Effective mass along ∇x from the ground state's density, in a body-centred orthorhombic lattice with space group Imma

In the infinite continuum, H = −∇² + (∇²√ρ)/√ρ has ground state √ρ, where

ρ = 1 + 0.5 C₁ − 0.35 C₂
C₁ = cos x cos z
C₂ = cos 2x sin y sin z

The coordinates are the phases of the reciprocal basis vectors, in which ∇² = ∂x² + 1.5∂y² + 2∂z². For small k along ∇x the lowest band is φ|k|². Bound φ = m/m*, which is also a mean-field condensate's superfluid fraction at this density.

Bounds are rounded outwards (lower ones down, upper ones up). Percentages come from the printed numbers.

For periodic u, the state √ρ exp(iκ(x + u)) has energy κ²J, where J = ⟨ρ|∇(x + u)|²⟩ is a mean over the cell. The best u is exact to order κ², so φ = min J. Subdividing the cell proves 0.38 ≤ ρ ≤ 1.62, so φ ≥ 0.38. By Cauchy–Schwarz, any conserved current also gives a lower bound. A uniform one gives φ ≥ 1/⟨1/ρ⟩ ≥ 0.91, and straight streamlines (Leggett) the mean of each line's harmonic mean, φ ≥ 0.91. At fixed x, ρ averages to 1, so no u(x) improves on φ ≤ 1.

Any u has a residual r = ∇·ρ∇(x + u), and correcting it would lower J by exactly ⟨r (−∇·ρ∇)⁻¹ r⟩. Replacing ρ there by its extremes puts the minimum between J − R/0.38 and J − R/1.62, where R = ⟨r (−∇²)⁻¹ r⟩. These ten waves are needed, with −∇²f = tf:

wave | t | mean square
f₁ = sin x cos z | 3 | 1/4
f₂ = sin 2x sin y sin z | 7.5 | 1/8
f₃ = sin 2x | 4 | 1/2
f₄ = sin x sin y sin 2z | 10.5 | 1/8
f₅ = sin 2x cos 2z | 12 | 1/4
f₆ = sin 4x | 16 | 1/2
f₇ = sin 3x sin y sin 2z | 18.5 | 1/8
f₈ = sin 4x cos 2y | 22 | 1/4
f₉ = sin 4x cos 2z | 24 | 1/4
f₁₀ = sin 4x cos 2y cos 2z | 30 | 1/8

∇x·∇C₁ = −f₁ and ∇x·∇C₂ = −2 f₂. So u = 0 has r = −0.5 f₁ + 0.7 f₂ and R = 0.5²×(1/4)/3 + 0.7²×(1/8)/7.5 ≈ 0.02900, giving 0.923 ≤ φ ≤ 0.983. Next vary u in f₁ and f₂.

−∇·(C₁∇f₁) = (1/2) f₃ + (3/2) f₅
−∇·(C₂∇f₁) = −(3/4) f₄ + (7/4) f₇
−∇·(C₁∇f₂) = (15/8) f₄ + (23/8) f₇
−∇·(C₂∇f₂) = f₆ − (11/8) f₈ − (3/2) f₉ + (15/8) f₁₀

With coefficients c₁ and c₂, J = 1 + 0.25 c₁ − 0.175 c₂ + 0.75 c₁² + 0.9375 c₂². Near its minimum, u = −0.17 f₁ + 0.09 f₂ has J ≈ 0.97102 and
r = 0.01 f₁ + 0.025 f₂ + 0.0425 f₃ − 0.03975 f₄ + 0.1275 f₅ + 0.0315 f₆ − 0.2335 f₇ − 0.0433125 f₈ − 0.04725 f₉ + 0.0590625 f₁₀.
Then R ≈ 0.00106 (its largest parts being 35% from f₇, 32% from f₅ and 21% from f₃), so 0.9682 ≤ φ ≤ 0.9704. The best u has the symmetry of ∇x·∇ρ, and all such waves up to a cutoff give:

symmetrized waves in u | J ≤ | φ ≥ | φ ≤ | width/(1 − φ) | time
3 with t ≤ 7.5 | 0.9708 | 0.9685 | 0.9703 | 6.0% | 1 ms
7 with t ≤ 11 | 0.9708 | 0.9685 | 0.9703 | 6.0% | 0.7 ms
16 with t ≤ 22 | 0.96993 | 0.96972 | 0.96988 | 0.53% | 0.6 ms
37 with t ≤ 36 | 0.969852 | 0.969827 | 0.969847 | 0.066% | 0.9 ms
85 with t ≤ 67.5 | 0.9698422 | 0.9698407 | 0.9698419 | 0.0040% | 2 ms
189 with t ≤ 114.5 | 0.96984154 | 0.96984151 | 0.96984153 | 6.6×10⁻⁵% | 3 ms

So 1.03109628 ≤ m*/m ≤ 1.03109631. Second order in ρ − 1 gives 1 − 0.02900, which is provably too high, by about 3.8% of 1 − φ. Along ∇y, φ lies in [0.9968, 0.9969], so that direction is lighter. Along ∇z, φ lies in [0.9517, 0.9518], so that direction is heavier.

Changing the modulation gives:

ρ | second order | certified φ
1 + 0.25 C₁ − 0.175 C₂ | 0.9928 | [0.9926, 0.9927]
1 − 0.35 C₂ | 0.9918 | [0.9917, 0.9918]
1 + 0.5 C₁ | 0.9792 | [0.9785, 0.9786]